Bound states of a network with ten attractive vertices and four leads

The wires are AB, AC, CD, HI, JK, LM of length 1; CE, CF, DE, FG, GH, GJ, IL of length 2. Half-infinite leads start at D, I, L and M. A continuous ψ has the energy ∫ψ′² + Σαψ(vertex)², with α = −2 at A, C, E, G, H, I, J and M; α = −1 at F and K; α = 0 at B, D and L. Count the levels λ = −κ² below the continuum, and bound them.

Bounds on λ and κ are rounded outwards (lower ones down, upper ones up), and for the supersolution κ coth κℓ is rounded down and κ/sinh κℓ up. Percentages and factors come from the printed bounds, and are rounded up.

For given vertex values, named after the vertices, the least energy is approached with ψ linear on the wires and nearly constant on the leads:

B² + C² + 3D²/2 − E² − G²/2 − H²/2 − I²/2 − J²/2 + 3L²/2 − M² − 2AB − 2AC − 2CD − CE − CF − DE − FG − GH − GJ − 2HI − IL − 2JK − 2LM
= (B − A)² − (A + C)² − (M + L)² + (5/2)(L − I/5)² − (3/5)(I + 5H/3)² + (7/6)(H − 3G/7)² + (3/2)(D − 2C/3 − E/3)² − (7/6)(E + 5C/7)² + (27/14)(C − 7F/27)² − (7/54)(F + 27G/7)² + (17/14)(G − 7J/17)² − (12/17)(J + 17K/12)² + (17/12)K².

With six negative squares, there are exactly six negative levels.

Cutting every wire at its midpoint lowers all levels, and forcing ψ = 0 at a vertex's neighbours raises the lowest. Either way, each attractive vertex is left at the centre of a star, whose κ solves one equation.

vertex | cut star | pinned star
A | κ[2 tanh(κ/2)] = 2, κ ≤ 1.544 | unbound: Σ1/ℓ = 2 ≥ 2
C | κ[2 tanh(κ/2) + 2 tanh(κ)] = 2, κ ≤ 0.888 | unbound: Σ1/ℓ = 3 ≥ 2
E | κ[2 tanh(κ)] = 2, κ ≤ 1.2 | κ[2 coth(2κ)] = 2, κ ≥ 0.957
F | κ[2 tanh(κ)] = 1, κ ≤ 0.772 | unbound: Σ1/ℓ = 1 ≥ 1
G | κ[3 tanh(κ)] = 2, κ ≤ 0.92 | κ[3 coth(2κ)] = 2, κ ≥ 0.517
H, J | κ[tanh(κ/2) + tanh(κ)] = 2, κ ≤ 1.362 | κ[coth(κ) + coth(2κ)] = 2, κ ≥ 0.742
I | κ[1 + tanh(κ/2) + tanh(κ)] = 2, κ ≤ 0.926 | κ[1 + coth(κ) + coth(2κ)] = 2, κ ≥ 0.368
K | κ[tanh(κ/2)] = 1, κ ≤ 1.544 | unbound: Σ1/ℓ = 1 ≥ 1
M | κ[1 + tanh(κ/2)] = 2, κ ≤ 1.279 | κ[1 + coth(κ)] = 2, κ ≥ 0.796

So −2.39 ≤ λ₁ ≤ −0.915.

For given vertex values, the least energy plus κ²∫ψ² is a quadratic form. Its matrix Q has the diagonal α + κ×(leads) + Σκ coth κℓ and the off-diagonals −κ/sinh κℓ. At κ = 1.39, (κ coth κℓ, κ/sinh κℓ) is (1.573, 0.739) for ℓ = 1; (1.400, 0.174) for ℓ = 2. Rounded down and applied to (2, 1, 1, 1, 1, 1, 4, 2, 1, 41, 53, 1, 1), Q gives

A: 1.146×2 − 0.739×(1 + 1) = 0.814
B: 1.573×1 − 0.739×2 = 0.095
C: 3.946×1 − 0.739×(2 + 1) − 0.174×(1 + 1) = 1.381
D: 4.363×1 − 0.739×1 − 0.174×1 = 3.45
E: 0.800×1 − 0.174×(1 + 1) = 0.452
F: 1.800×1 − 0.174×(1 + 4) = 0.93
G: 2.200×4 − 0.174×(1 + 2 + 41) = 1.144
H: 0.973×2 − 0.174×4 − 0.739×1 = 0.511
I: 2.363×1 − 0.739×2 − 0.174×1 = 0.711
J: 0.973×41 − 0.174×4 − 0.739×53 = 0.03
K: 0.573×53 − 0.739×41 = 0.07
L: 4.363×1 − 0.174×1 − 0.739×1 = 3.45
M: 0.963×1 − 0.739×1 = 0.224

Such a positive vector with no negative row (a supersolution) makes Q positive semidefinite, so λ₁ ≥ −1.9321. In general Q has one negative pivot for each level below −κ². Take the pivots from A to M.

At κ = 1.388 they are 1.14, 1.10, 3.26, 4.19, 0.778, 1.79, 2.18, 0.957, 1.79, 0.957, 0.0021, 4.34, 0.835, and at 1.387 the negative one is K's −0.00020, so −1.9266 ≤ λ₁ ≤ −1.9237.
At κ = 1.111 they are 0.762, 0.498, 0.588, 2.48, 0.036, 0.228, 1.15, 0.467, 0.188, 0.418, −1.23, 3.32, 0.290, and at 1.11 the negative ones are F's −0.60 and K's −1.1, so −1.2344 ≤ λ₂ ≤ −1.2321.
At κ = 1.091 they are 0.737, 0.442, 0.111, −2.57, 1.40, 1.36, 1.31, 0.440, 0.028, 0.156, −4.01, 1.75, 0.069, and at 1.09 the negative ones are D's −4.6, J's −0.0015 and M's −0.23, so −1.1903 ≤ λ₃ ≤ −1.1881.
At κ = 0.97 they are 0.591, 0.048, −31.2, 3.30, 0.0012, 1.02, 0.953, 0.221, −2.05, 0.242, −2.76, 3.32, 0.043, and at 0.969 the negative ones are C's −34, E's −0.00098, I's −2.1 and K's −2.8, so −0.9409 ≤ λ₄ ≤ −0.9389.
At κ = 0.948 they are 0.566, −0.037, 47.8, 3.21, −0.046, 0.982, 0.889, 0.179, −2.95, 0.200, −3.45, 3.25, 0.0012, and at 0.947 the negative ones are B's −0.041, E's −0.048, I's −3.0, K's −3.5 and M's −0.00069, so −0.8988 ≤ λ₅ ≤ −0.8968.
At κ = 0.637 they are 0.263, −2.19, 3.47, 2.26, −0.659, 0.449, −0.098, 1.41, −0.107, 9.43, 0.039, −0.954, 0.686, and at 0.636 the negative ones are B's −2.2, E's −0.66, G's −0.10, I's −0.13, L's −6.9 and M's −0.11, so −0.4058 ≤ λ₆ ≤ −0.4044.

Against those upper bounds, κ² of the deepest cut stars overstates the binding energies by at most 24%, 94%, 57%, 98%, 83% and a factor of 3.6, and the supersolution, with κ set just above the numerical ground state's, overstates the first by at most 0.44%.

With R the inverse of the zero-energy form's matrix, changing one α by −1/Rᵥᵥ makes that form singular, and a level passes through zero.

vertex | α | Rᵥᵥ | the count becomes
A | −2 | −3/17 | 5 for α ≥ 11/3
B | 0 | 14/17 | 7 for α < −17/14 ≈ −1.21
C | −2 | 14/17 | 7 for α < −45/14 ≈ −3.21
D | 0 | 86/119 | 7 for α < −119/86 ≈ −1.38
E | −2 | −52/119 | 5 for α ≥ 15/52 ≈ 0.288
F | −1 | 540/119 | 7 for α < −659/540 ≈ −1.22
G | −2 | 14/17 | 7 for α < −45/14 ≈ −3.21
H | −2 | 120/119 | 7 for α < −359/120 ≈ −2.99
I | −2 | 135/119 | 7 for α < −389/135 ≈ −2.88
J | −2 | 0 | 6 for every α
K | −1 | 12/17 | 7 for α < −29/12 ≈ −2.42
L | 0 | 53/119 | 7 for α < −119/53 ≈ −2.25
M | −2 | −66/119 | 5 for α ≥ −13/66 ≈ −0.197